The 4dσ level of NeLi¹²⁺ at R = 2.5 bohr

An electron in ℝ³ has H = −½Δ − 10/r_A − 3/r_B in atomic units, with A and B fixed 2.5 apart. In ξ = (r_A+r_B)/2.5 and η = (r_B−r_A)/2.5, 4dσ has axial angular momentum m = 0, one node in ξ and 2 nodes in η. We enclose the 4dσ eigenvalue E.

Bounds are rounded outwards (lower ones down, upper ones up). Gaps and percentages come from the printed numbers, unless stated otherwise.

At R = 0 the level is the 4d state of charge 13, at −169/32. 2sσ, 3pσ and 4dσ never cross, so at large R they end at −25/2 (n = 2 on A), −50/9 (n = 3 on A) and −25/8 (n = 4 on A), 4dσ with parabolic numbers n₁ = 1, n₂ = 2.

With E = −(8/25)p², 2r_Ar_B(H−E) splits into
X = −∂(ξ²−1)∂ + p²(ξ²−1) − 32.5ξ on ξ > 1 and Y = −∂(1−η²)∂ + p²(1−η²) − 17.5η on |η| < 1.
Let α be X's second eigenvalue, and β Y's third. Both grow with p, and they cancel at the p of 4dσ. So any p and λ with α ≥ λ ≥ −β prove E ≥ −(8/25)p², and the reverse inequalities prove the reverse.

For a lower bound take p = 3.8 and λ = −18.1, and put ν = 32.5/2p = 325/76 and x = 7.6(ξ−1). Expand in Laguerre functions, f = e^(−x/2) Σ cₖLₖ(x). X is the diagonal 15.2(k+1/2) − ν(ν−1) − 32.5, plus D†D with D = x d/dx + x/2 − 249/76. D†D is a sum of squares that link neighbouring k. Dropping the squares that reach k ≥ 3 can only lower X + 18.1. It leaves a diagonal tail ≥ 24.7 and this form, exact in the proof and rounded here:
−20.81c₀² − 5.611c₁² + 9.589c₂² + (3.276c₀ + c₁)² + (2.276c₁ + 2c₂)².
Gaussian elimination, here and below on the exact form, gives the pivots −10.1 (c₀), 1.64 (c₁), 0.923 (c₂). Each negative one counts an eigenvalue under λ, and with one negative pivot, α ≥ −18.1.

On series Σ (2l+1)uₗPₗ(η) of Legendre polynomials, Y − 18.1 has the form Σ [(2l+1)(l²+l−35.6)uₗ² + 17.5(l+1)(uₗ−uₗ₊₁)² + 14.44(l+1)(l+2)(uₗ−uₗ₊₂)²/(2l+3)]. Dropping the squares that reach l ≥ 8 leaves a tail ≥ 36.4 and this symmetric 8×8 band matrix:
l | diagonal | to l+1 | to l+2 | pivot
0 | −8.473 | −17.5 | −9.627 | −8.47
1 | −30.97 | −35 | −17.33 | 5.17
2 | −26.12 | −52.5 | −24.75 | −59.4
3 | 6.717 | −70 | −32.09 | 128
4 | 81.24 | −87.5 | −39.38 | 85.9
5 | 209.6 | −105 | −46.65 | 98.1
6 | 350.1 | −122.5 | – | 108
7 | 475.2 | – | – | 108
With 2 negative pivots, β ≥ 18.1 and E ≥ −(8/25)(3.8)² ≥ −4.63.

For an upper bound keep every square, but set the coefficients with k ≥ 3 or l ≥ 8 to zero, which can only raise α and β. At p = 3.75, λ = −18.2 and ν = 13/3, X + 18.2 gives
−21.24c₀² − 6.244c₁² + 8.756c₂² + (3.333c₀ + c₁)² + (2.333c₁ + 2c₂)² + (1.333c₂)²,
with pivots −10.1 (c₀), 1.30 (c₁), −2.26 (c₂), so α < −18.2. Y − 18.2 gives Σ [(2l+1)(l²+l−35.7)uₗ² + 17.5(l+1)(uₗ−uₗ₊₁)² + 14.0625(l+1)(l+2)(uₗ−uₗ₊₂)²/(2l+3)]:
l | diagonal | to l+1 | to l+2 | pivot
0 | −8.825 | −17.5 | −9.375 | −8.83
1 | −31.73 | −35 | −16.88 | 2.98
2 | −27.52 | −52.5 | −24.11 | −108
3 | 4.725 | −70 | −31.25 | 105
4 | 78.66 | −87.5 | −38.35 | 70.6
5 | 206.5 | −105 | −45.43 | 59.4
6 | 400.3 | −122.5 | – | −43.6
7 | 672.0 | – | – | 2001
With 3 negative pivots, β < 18.2 and E < −4.50.

Keeping N Laguerre and L Legendre terms, and tuning p, gives these bounds on E. The spreads are the distances between the two bounds on α, and on β, at the true p.
N | L | α spread | β spread | lower | upper | gap/(−E) | time
0 | 0 | – | – | −19.1 | none | – | 5 ms
3 | 4 | 0.2 | 16 | −7.41 | −4.19 | 71% | 9 ms
3 | 6 | 0.2 | 2 | −4.84 | −4.47 | 8.1% | 7 ms
3 | 8 | 0.2 | 0.2 | −4.596 | −4.548 | 1.1% | 7 ms
4 | 10 | 0.0001 | 0.001 | −4.55723 | −4.55697 | 0.0057% | 9 ms
4 | 12 | 0.0001 | 5×10⁻⁶ | −4.557010 | −4.556991 | 0.00042% | 9 ms
5 | 12 | 3×10⁻⁷ | 5×10⁻⁶ | −4.55699706 | −4.55699625 | 1.8×10⁻⁵% | 8 ms
5 | 14 | 3×10⁻⁷ | 6×10⁻⁹ | −4.556996334 | −4.556996289 | 9.9×10⁻⁷% | 8 ms
The first row, with no squares, solves 6p + 16.25/p − 264.0625/p² = 44. With long cuts but one whole group of squares omitted, the bound is −8.49 without 17.5(1−η) (86% too low), −7.72 without p²(1−η²) (69% too low) and −5.35 without D†D (17% too low).

Uncertified, the eigenfunctions of X and Y for 4dσ have ⟨ξ⟩ = 1.473, ⟨ξ²⟩ = 2.334, ⟨η⟩ = −0.041 and ⟨η²⟩ = 0.301. So ⟨1/r_A⟩ = (4/5)(1.473 − 0.041)/(2.334 − 0.301) = 0.564, ⟨1/r_B⟩ = (4/5)(1.473 + 0.041)/(2.334 − 0.301) = 0.596. Their unrounded values give ⟨−½Δ⟩ = 2.87 and, by the virial theorem, dE/dR = 0.68.

Going through the components of 4d, cuts that reach a gap of 0.01% before rounding give:
level | ξ, η nodes | p | N | L | E
4dσ | 1, 2 | 3.8 | 4 | 10 | [−4.5573, −4.5569]
4dπ | 1, 1 | 3.6 | 4 | 9 | [−4.2007, −4.2005]
4dδ | 1, 0 | 3.5 | 4 | 8 | [−4.0271, −4.0270]
This proves 4dσ < 4dπ < 4dδ.